Random isotopes in a harmonic lattice of corner-sharing octahedra: the zero-point energy

Atoms of mass 1 on an infinite lattice of corner-sharing octahedra move in three dimensions. A spring along the unit vector d costs ½K(d·(x_i − x_j))², with K = 1 to first neighbours (4 springs per atom). Independently, with probability 1/5, each atom has its mass multiplied by 1/4.
Bound the quantum ground-state energy per atom, e, with ħ = 1.

Bounds and ranges, including those in percent, are rounded outwards (lower ends down, upper ends up). Gaps and other percentages come from the printed bounds.

Let ξ = 1 or 4 be the factor on an atom's inverse mass, so that ξ_k = ⟨ξᵏ⟩ = 1.6, 4, 13.6, 52, 205.6. With D the force-constant matrix in mass-weighted coordinates, e = ½ tr √D per atom. This is 2.26426 to 2.26789 if every ξ = 1, and 4.52853 to 4.53577 if every ξ = 4. It is jointly concave in the ξ's and, as a trace norm, jointly convex in their square roots. By Jensen's inequality, the uniform crystal with ξ = 1.6 gives e ≤ 2.8687, and that with ξ = 1.44 = ⟨√ξ⟩² gives e ≥ 2.7171. The latter is also the energy of two pure domains, up to rounding.

At most μ₀ = 3 modes per atom can have ω > 0. The moments μ_k = tr Dᵏ per atom are sums over closed walks on the atoms. Staying has the matrix weight Σ K ddᵀ/m, and stepping along a spring −K ddᵀ/m. Using one atom j times brings a factor ξ_j:
μ₁ = 8ξ₁ = 12.8
μ₂ = 24ξ₂ + 8ξ₁² = 116.48
μ₃ = 80ξ₃ + 72ξ₁ξ₂ + 2ξ₁³ = 1556.992
μ₄ = 288ξ₄ + 320ξ₁ξ₃ + 152ξ₂² + 64ξ₁²ξ₂ = 25026.56
μ₅ = 1088ξ₅ + 1440ξ₁ξ₄ + 1320ξ₂ξ₃ + 440ξ₁²ξ₃ + 410ξ₁ξ₂² + 20ξ₁³ξ₂ = 441451.52

Now 2e sums ω over the modes, and μ_k sums ω²ᵏ. By Hölder's inequality, e ≤ ½√(μ₀μ₁) ≤ 3.0984 and e ≥ ½√(μ₁³/μ₂) ≥ 2.1215. Polynomials that are nonnegative for ω ≥ 0 and have no odd power beyond ω, summed over the modes, do better:
(ω − 1.5)²(ω − 4)²(ω² + 11ω + 36.25) = ω⁶ − 42.5ω⁴ + 841.5625ω² − 1996.5ω + 1305 ≥ 0, so 3993e ≤ 1305μ₀ + 841.5625μ₁ − 42.5μ₂ + μ₃, or e ≤ 2.8284.
ω(ω − 2)²(ω − 4)²(11ω³ + 132ω² + 556ω + 864) = 11ω⁸ − 456ω⁶ + 6576ω⁴ − 47360ω² + 55296ω ≥ 0, so 110592e ≥ 47360μ₁ − 6576μ₂ + 456μ₃ − 11μ₄, or e ≥ 2.4860.

Such polynomials with n double roots need the moments up to μ_2n, and the best roots are Gauss nodes. The moments are exact, from an expansion in the fluctuations of ξ with the listed number of terms.
n | μ_2n/μ_(2n−1) | terms | e ≥ | e ≤ | gap/upper bound | seconds from n − 1 to n
2 | 16.1 | 2928 | 2.498 | 2.827 | 12% | 0.01
3 | 18.6 | 25848 | 2.612 | 2.769 | 5.7% | 0.08
4 | 19.7 | 214248 | 2.659 | 2.750 | 3.3% | 1
5 | 20.4 | 1732224 | 2.6861 | 2.7401 | 2.0% | 9
The moments haven't caught up with the lower bound from uniform crystals, and 2.7171 ≤ e ≤ 2.7401.

The random mixture lies at most 0.85% above two pure domains. At other probabilities, with n = 4 or the domains for the lower bound:
probability | μ₁ | μ₂ | e ≥ | e ≤ | excess over domains
0.1 | 10.4 | 73.52 | 2.4906 (domains) | 2.5175 | at most 1.1%
0.25 | 14 | 138.5 | 2.830 (domains) | 2.866 | at most 1.3%
0.5 | 20 | 254 | 3.396 (domains) | 3.435 | at most 1.2%
0.75 | 26 | 378.5 | 3.962 (domains) | 3.996 | at most 0.85%
0.9 | 29.6 | 457.52 | 4.3021 (domains) | 4.3268 | at most 0.58%